Particular solutions in a notched pentagon

The vertices are A(0, 0), B(3, 0), C(3, 1), D(4, 3) and E(1, 2), anticlockwise. Enclose the lowest eigenvalues of the continuum −∇² with hard walls.

Bounds are rounded outwards (lower ones down, upper ones up), and the relative error ε is rounded up.

In polar coordinates about a corner, with θ = 0 on the next side and continuous across the polygon, write [ν] = J_ν(1.87r) sin νθ. If ν is a multiple of 180°/angle, this vanishes on both adjacent sides. The sum u of the terms below solves −∇²u = 1.87²u exactly, and is fitted to be small on the walls. Every fit starts from an accurate finite-element estimate of the level.

corner | angle | terms | r, θ at (2, 1.2) | value there
A | 63.43° | −0.75[2.838] | 2.332, 31.0° | −0.3208
B | 90° | 0.51[2] + 0.32[4] | 1.562, 39.8° | 0.2566
C | 206.57° | 1.59[0.871] − 0.29[1.743] − 1.14[2.614] + 0.57[3.486] + 0.66[4.357] | 1.020, 105.3° | 1.1640
D | 45° | −1.92[4] | 2.691, 23.6° | −0.7521
E | 135° | 1.25[4/3] − 0.01[8/3] + 0.06[4] | 1.281, 77.9° | 0.6516

side | u at its midpoint, corner by corner | proved bound on its size along the side
AB | −0.030 − 0.119 + 0.165 = 0.016 | 0.031
BC | −0.0513 + 0.2463 − 0.1818 = 0.0132 | 0.016
CD | 0.2129 − 0.1643 − 0.0494 = −0.0008 | 0.011
DE | 0.073 + 0.110 − 0.199 = −0.016 | 0.023
EA | −0.1135 + 0.1314 − 0.0184 = −0.0005 | 0.031

On the disc of radius 1 about (2, 1.2), the angular mean of u is 0.999 J₀(1.87r), whose square integrates to 0.999²π×1²(J₀² + J₁²), with J₀ = 0.299 and J₁ = 0.582 at the rim. So ‖u‖ ≥ 1.15. Then ε = (wall maximum)√area/‖u‖ ≤ 0.031√6.5/1.15 ≤ 0.069, and Moler–Payne puts a level between 1.87²/(1 ± ε), in [3.27, 3.76]. It is λ₁, since finite elements prove λ₂ ≥ 7.26. Longer sums, with the wavenumber refitted, give:

terms | relative error ε | lower | upper | time
16 | 0.0094 | 3.483 | 3.550 | 0.1 s
24 | 0.00091 | 3.5141 | 3.5206 | 0.2 s
32 | 3.8×10⁻⁵ | 3.51721 | 3.51749 | 0.2 s
40 | 6.0×10⁻⁶ | 3.517326 | 3.517370 | 0.3 s
48 | 4.7×10⁻⁷ | 3.5173463 | 3.5173497 | 0.3 s

With one corner left out and all 32 terms placed at the others, ε is 0.083 without C (ν = 0.871), 0.027 without E (ν = 4/3), 0.00013 without A (ν = 2.838), 9.8×10⁻⁵ without B (ν = 2) and 2.9×10⁻⁵ without D (ν = 4).

Higher levels are enclosed in the same way, and numbered by finite-element bounds on their neighbours.

level | the one before ≤ | the next ≥ | ε, 48 terms | enclosure
2 | 3.52 | 9.71 | 2.0×10⁻⁶ | 7.324229 to 7.324259
3 | 7.33 | 11.5 | 1.6×10⁻⁶ | 9.813434 to 9.813466
4 | 9.82 | 15.9 | 5.3×10⁻⁶ | 11.64057 to 11.64071